Free energy of the Ising ferromagnet on the medial trellis lattice

The infinite medial trellis lattice has sites A to E in each cell (x,y). The bonds are A–B, A–B(1,0), A–D(1,−1), A–E(0,−1), B–C, B–C(−1,0), C–D, C–E, D–E, D–E(−1,0) and their translates, where a bare letter means cell 0. Each site has a spin + or −, and δᵢⱼ is 1 for equal spins and 0 otherwise. The Boltzmann weight has a factor (3/2)^δᵢⱼ for each bond. Up to a shift of the energy's zero, that is H = −ΣJσᵢσⱼ with βJ = 0.203. Z sums these weights on a box of N sites with free boundaries. Bound p = lim (ln Z)/N, which is −βf per site.

Bounds are rounded outwards (lower ones down, upper ones up). Gaps and percentages come from the printed numbers.

The best product state found is uniform. By Gibbs–Bogoliubov, p is at least any state's entropy plus its mean log weight, here ln 2 + ln(3/2), so p ≥ 1.0986.

Order the sites by y, then x, then letter, and write the weight as a product of one factor W per site, which depends on that site and on a few earlier ones, its shield. Summing over the last site turns its W into a number R(shield), and so on backwards, so each site multiplies Z by between min R and max R. Moving a positive factor from some sites in one W to their translates in another leaves p unchanged, and can make R more even. Each site is numbered 0, and its shield 1, 2, … is the first k of its list, but always includes those before the semicolon, with which it interacts.
A: D(1,−1), E(0,−1); A(−1,0), C(−1,0), D(2,−1), E(1,−1), E(−1,0), D(3,−1), E(2,−1), D(4,−1)
B: A, C(−1,0), A(−1,0); E(−1,0), D(2,−1), E(1,−1), D(3,−1), E(2,−1), D(−1,0), E(−2,0)
C: B; E(−1,0), A, D(2,−1), E(1,−1), D(3,−1), E(2,−1), D(−1,0), E(−2,0), D(4,−1)
D: C, E(−1,0); D(−1,0), E(−2,0), A, D(2,−1), E(1,−1), D(−2,0), E(−3,0), D(3,−1)
E: D, C; A, E(−1,0), D(2,−1), E(1,−1), D(3,−1), E(2,−1), D(−1,0), E(−2,0)
Shield states are listed up to reversing all spins.

With nothing moved, only the sites that interact with site 0 matter.
A: W = (3/2)^(δ₀₁ + δ₀₂), so R(++) = 9/4 + 1 = 13/4, R(+−) = 2×3/2 = 3.
B: W = (3/2)^(δ₀₁ + δ₀₂ + δ₀₃), so R(+++) = 27/8 + 1 = 35/8, R(++−) = R(+−+) = R(+−−) = 9/4 + 3/2 = 15/4.
C: W = (3/2)^δ₀₁, and R = 3/2 + 1 = 5/2 always.
D: W = (3/2)^(δ₀₁ + δ₀₂), so R(++) = 9/4 + 1 = 13/4, R(+−) = 2×3/2 = 3.
E: W = (3/2)^(δ₀₁ + δ₀₂), so R(++) = 9/4 + 1 = 13/4, R(+−) = 2×3/2 = 3.
Hence 3 × 15/4 × 5/2 × 3 × 3 ≤ e^(5p) ≤ 13/4 × 35/8 × 5/2 × 13/4 × 13/4, and 1.106 ≤ p ≤ 1.186.

At k = 1, move factors from 1,2 of A to 0,2 of D and 1,2 of E to 0,1 of D.
A: W = (3/2)^(δ₀₁ + δ₀₂) · (11/12)^δ₁₂, so R(++) = 33/16 + 11/12 = 143/48, R(+−) = 2×3/2 = 3.
B: W = (3/2)^(δ₀₁ + δ₀₂ + δ₀₃), so R(+++) = 27/8 + 1 = 35/8, R(++−) = R(+−+) = R(+−−) = 9/4 + 3/2 = 15/4.
C: W = (3/2)^δ₀₁, and R = 3/2 + 1 = 5/2 always.
D: W = (3/2)^(δ₀₁ + δ₀₂) · (12/11)^(δ₀₁ + δ₀₂), so R(++) = 324/121 + 1 = 445/121, R(+−) = 2×18/11 = 36/11.
E: W = (3/2)^(δ₀₁ + δ₀₂) · (11/12)^δ₁₂, so R(++) = 33/16 + 11/12 = 143/48, R(+−) = 2×3/2 = 3.
Hence 143/48 × 15/4 × 5/2 × 36/11 × 143/48 ≤ e^(5p) ≤ 3 × 35/8 × 5/2 × 445/121 × 3, and 1.121 ≤ p ≤ 1.179.

At k = 2, move factors from 1,2 of A to 0,2 of D; 1,2 of D to 0,2 of C and 1,2 of E to 0,1 of D.
A: W = (3/2)^(δ₀₁ + δ₀₂) · (12/13)^δ₁₂, and R = 27/13 + 12/13 = 3 always.
B: W = (3/2)^(δ₀₁ + δ₀₂ + δ₀₃), so R(+++) = 27/8 + 1 = 35/8, R(++−) = R(+−+) = R(+−−) = 9/4 + 3/2 = 15/4.
C: W = (3/2)^δ₀₁ · (9/8)^δ₀₂, so R(++) = 27/16 + 1 = 43/16, R(+−) = 3/2 + 9/8 = 21/8.
D: W = (3/2)^(δ₀₁ + δ₀₂) · (13/12)^(δ₀₁ + δ₀₂) · (8/9)^δ₁₂, so R(++) = 169/72 + 8/9 = 233/72, R(+−) = 2×13/8 = 13/4.
E: W = (3/2)^(δ₀₁ + δ₀₂) · (12/13)^δ₁₂, and R = 27/13 + 12/13 = 3 always.
Hence 3 × 15/4 × 21/8 × 233/72 × 3 ≤ e^(5p) ≤ 3 × 35/8 × 43/16 × 13/4 × 3, and 1.131 ≤ p ≤ 1.169.

At k = 4, move factors from 1,4 of A to 4,0 of C; 1,2 of A to 0,2 of D; 1,2 of B to 0,4 of A; 1,3 of B to 0,3 of A; 2,3 of B to 0,3 of C; 1,2 of C to 0,4 of B; 1,3 of C to 0,1 of B; 1,2 of D to 0,2 of C and 1,2 of E to 0,1 of D.
A: W = (3/2)^(δ₀₁ + δ₀₂) · (34/35)^δ₁₄ · (12/13)^(−δ₀₄ + δ₁₂) · (14/13)^δ₀₃, so R(++++) = 2.354 + 0.897 = 3.251, R(+++−) = 3.237, R(++−+) = 3.151, R(++−−) = 3.154, R(+−++) = 3.157, R(+−+−) = 3.240, R(+−−+) = 1.579 + 1.569 = 3.148, R(+−−−) = 3.250.
B: W = (3/2)^(δ₀₁ + δ₀₂ + δ₀₃) · (12/13)^δ₁₂ · (13/14)^δ₁₃ · (25/27)^δ₂₃ · (41/40)^δ₀₄ · (57/56)^δ₀₁, so R(++++) = 2.7946 + 0.7937 ≈ 3.588, R(+++−) = 3.540, R(++−+) = 3.551, R(++−−) = 3.533, R(+−++) = 3.573, R(+−+−) = 3.554, R(+−−+) = 1.449 + 2.083 = 3.532, R(+−−−) = 3.549.
C: W = (3/2)^δ₀₁ · (35/34)^δ₀₄ · (27/25)^δ₀₃ · (40/41)^δ₁₂ · (56/57)^δ₁₃ · (28/25)^δ₀₂, so R(++++) = 2.749, R(+++−) = 2.726, R(++−+) = 2.741, R(++−−) = 1.639 + 1.085 = 2.724, R(+−++) = 2.739, R(+−+−) = 2.724, R(+−−+) = 1.544 + 1.210 = 2.754, R(+−−−) = 2.745.
D: W = (3/2)^(δ₀₁ + δ₀₂) · (13/12)^(δ₀₁ + δ₀₂) · (25/28)^δ₁₂, so R(+−++) = R(+−+−) = R(+−−+) = R(+−−−) = 2×1.625 = 3.250, and otherwise R = 3.251.
E: W = (3/2)^(δ₀₁ + δ₀₂) · (12/13)^δ₁₂, and R = 27/13 + 12/13 = 3 always.
Hence, rounding outwards, 3.147 × 3.532 × 2.723 × 3.250 × 3 ≤ e^(5p) ≤ 3.251 × 3.589 × 2.754 × 3.251 × 3, and 1.137 ≤ p ≤ 1.150.

Next, arbitrary moved factors are optimized for each side separately, the lower one by a local search. The upper bound is then the Markov entropy decomposition, which replaces the entropy per site by that of a site given its shield. Gaps are relative to Δ = p − 1.0986, the gain over uniformly random states, which is 0.0446 at the midpoint of the best bounds.
k | shield states | p ≥ | p ≤ | gap/Δ | time
1 | 11 | 1.122 | 1.177 | 123% | 0.04 s
2 | 12 | 1.132 | 1.168 | 81% | 0.05 s
3 | 20 | 1.132 | 1.155 | 52% | 0.05 s
4 | 40 | 1.1391 | 1.1473 | 18% | 0.07 s
6 | 160 | 1.1421 | 1.1443 | 4.9% | 0.2 s
8 | 640 | 1.14295 | 1.14341 | 1.0% | 0.4 s
10 | 2,560 | 1.14312 | 1.14324 | 0.27% | 6 s

The Bethe approximation, 1.1394, lies 8.3% of Δ below the best lower bound. At k = 6, the upper bound is 1.186 with nothing moved, no better with one-site factors, 1.1444 with pairs, no better with triples and 1.1443 with four-site factors, as with all factors.

The local distribution that attains the k = 10 upper bound has, uncertified, ⟨δᵢⱼ⟩ = 0.615, against 0.500 in the product state. With the weight (3/2)^(δᵢⱼ) changed to w^(δᵢⱼ), w = 25/17 gives p ≤ 1.11901 and w = 153/100 gives p ≤ 1.16772. As p is convex in ln w, with slope 2⟨δᵢⱼ⟩, chords to p ≥ 1.14312 prove 0.608 ≤ ⟨δᵢⱼ⟩ ≤ 0.622, averaged over bonds. For the entropy s = p − 2⟨δᵢⱼ⟩ ln(3/2) that means 0.638 ≤ s ≤ 0.651, out of ln 2 = 0.693.